Stability against breakup of charges (−1, −1, −1, +2, +2) of masses (10, 5, 2, 1, 1) in a plane

Five point charges move in a continuous plane, with H = Σ pᵢ²/2mᵢ + Σᵢ<ⱼ qᵢqⱼ/rᵢⱼ and ħ = 1. Particles 1 to 5 have charges −1, −1, −1, +2, +2 and masses 10, 5, 2, 1, 1. E is the bottom of the spectrum, at zero total momentum, with identical particles symmetric in space. Labels such as 14 name groups of particles. Is there a bound state, and by how much?

All bounds are rounded outwards (lower ones down, upper ones up), with T and the required −V rounded up. Percentages come from the printed numbers and, except the first trial function's, are rounded down.

By the HVZ theorem the continuum starts at the lowest breakup into two fragments. A trial energy proves binding only against lower bounds on those. A fragment with no attraction counts as 0, and a pair with attraction −g/r and ν = 1/mᵢ + 1/mⱼ has −2g²/ν. Triples are bounded below by a verified local energy (Barta) or by their pairs, and quadruples by a splitting into triples. Upper bounds come from Gaussians or from their own breakups. Rounded outwards:
14, 15: g = 2, ν = 1.1, energy [−7.2728, −7.2727]
24, 25: g = 2, ν = 1.2, energy [−6.6667, −6.6666]
34, 35: g = 2, ν = 1.5, energy [−5.3334, −5.3333]
124, 125: [−11.6032, −11.5436], at least 58% below its pair 14
134, 135: [−10.2099, −10.1437], at least 39% below its pair 14
145: [−7.2906, −7.2727], not shown to be below its pair 14
234, 235: [−9.5704, −9.5171], at least 42% below its pair 24
245: [−6.6834, −6.6666], not shown to be below its pair 24
345: [−5.3460, −5.3333], not shown to be below its pair 34
1234, 1235: [−13.1950, −11.7410]
1245: [−19.2421, −13.9393]
1345: [−16.2932, −12.6060]
2345: [−15.0683, −12.0000]

The breakups, up to symmetry, are:
fragments | their charges | energy
124 + 35 | 0, +1 | [−16.9366, −16.8769]
134 + 25 | 0, +1 | [−16.8766, −16.8103]
234 + 15 | 0, +1 | [−16.8432, −16.7898]
1245 + 3 | +2, −1 | [−19.2421, −13.9393]
1345 + 2 | +2, −1 | [−16.2932, −12.6060]
2345 + 1 | +2, −1 | [−15.0683, −12.0000]
1234 + 5 | −1, +2 | [−13.1950, −11.7410]
145 + 23 | +3, −2 | [−7.2906, −7.2727]
245 + 13 | +3, −2 | [−6.6834, −6.6666]
345 + 12 | +3, −2 | [−5.3460, −5.3333]
123 + 45 | −3, +4 | 0
The threshold is in [−19.2421, −16.8769]. If the lowest breakup has oppositely charged fragments, their 1/r tail binds them. So it's enough to get below the breakups whose fragments aren't oppositely charged, which lie at or above −16.9366 (124 + 35).

A first trial function is exp(−Σ aᵢⱼrᵢⱼ²), with a₁₄ = a₁₅ = 1.5, a₂₄ = a₂₅ = 1.4, a₃₄ = a₃₅ = 0.99 and the rest zero. Its kinetic energy is Σaν ≈ (2 × 1.5 × 1.1 + 2 × 1.4 × 1.2 + 2 × 0.99 × 1.5) ≈ 9.63. Each ⟨1/r⟩ is √(2π/Ω), where Ω is the pair's resistance in a network of conductances aᵢⱼ: Ω₁₂ = 0.6905, Ω₁₃ = 0.8384, Ω₁₄ = Ω₁₅ = 0.4619, Ω₂₃ = 0.8622, Ω₂₄ = Ω₂₅ = 0.4857, Ω₃₄ = Ω₃₅ = 0.6336, Ω₄₅ = 0.5141. The potential energy is 3.017 + 2.738 − 4 × 3.688 + 2.700 − 4 × 3.597 − 4 × 3.149 + 4 × 3.496 ≈ −19.30. The total, about −9.67, is 50% short of −19.2421.

Sums of such Gaussians, symmetrized and with every aᵢⱼ locally optimized as a random search adds terms, under a growing cap on their widths, give in ball arithmetic the upper bounds U. Margins are relative, and rounded down.
Gaussians | U | margin below −19.2421 | below −16.8769 (no proof) | seconds
1 | −13.35 | −30.7% | −20.9% | 0.03
4 | −17.12 | −11.1% | 1.44% | 0.1
12 | −19.31 | 0.352% | 14.4% | 0.6
35 | −19.9433 | 3.64% | 18.1% | 1.6
100 | −20.0772 | 4.33% | 18.9% | 4.5
300 | −20.1014 | 4.46% | 19.1% | 29

U first passes −19.2421 with 12 Gaussians. The system is bound, by at least 0.859. A separate splitting of H into triples gives E ≥ −30.004, so the binding energy is at most 13.2.

In the last trial state (⟨1/r⟩ is rounded so as to raise the energy, and ⟨r⟩ is uncertified):
pairs | qᵢqⱼ | ⟨1/r⟩ | ⟨r⟩ | ⟨r⟩ of the pair alone
12 | +1 | 4.3817 | 0.333 | –
13 | +1 | 3.7194 | 0.411 | –
14, 15 | −2 | 5.8706 | 0.338 | 0.275
23 | +1 | 3.5328 | 0.434 | –
24, 25 | −2 | 5.5072 | 0.355 | 0.300
34, 35 | −2 | 4.5843 | 0.413 | 0.375
45 | +4 | 3.0032 | 0.489 | –
Its potential energy is thus V ≤ −40.201, and its kinetic energy is found to be T ≤ 9.8529/m₁ + 8.1530/m₂ + 4.6712/m₃ + 7.5750/m₄ + 7.5750/m₅. For other masses the same state, best dilated, gives E ≤ −V²/(4T). That proves binding if it's below each breakup whose fragments don't have opposite charges, since a 1/r tail binds any that do. For a fragment of three or more, lighter particles keep the lower bound, and ones f times as heavy at worst multiply it by f. For example:
change | T | E ≤ | those breakups ≥ | verdict
m₁ × 0.8 | 20.348 | −19.856 | −16.937 (124 + 35) | bound
m₁ × 1.25 | 19.905 | −20.297 | −19.838 (124 + 35) | bound
m₂ × 0.8 | 20.510 | −19.699 | −16.937 (124 + 35) | bound
m₂ × 1.25 | 19.776 | −20.430 | −19.838 (124 + 35) | bound
m₃ × 0.8 | 20.686 | −19.531 | −16.877 (134 + 25) | bound
m₃ × 1.25 | 19.635 | −20.577 | −19.430 (134 + 25) | bound
m₄ × 0.8 | 21.996 | −18.368 | −16.937 (124 + 35) | bound
m₄ × 1.25 | 18.587 | −21.737 | −19.838 (124 + 35) | bound
m₄ and m₅ × 0.8 | 23.889 | −16.912 | −16.175 (124 + 35) | bound
m₄ and m₅ × 1.25 | 17.072 | −23.666 | −20.852 (14 + 235) | bound
At the original masses it's enough that −V ≥ 39.335 > √(4 × 20.102 × 19.2421). The repulsions add up to at most 23.65 and can only raise thresholds, so they could all be 3.6% stronger.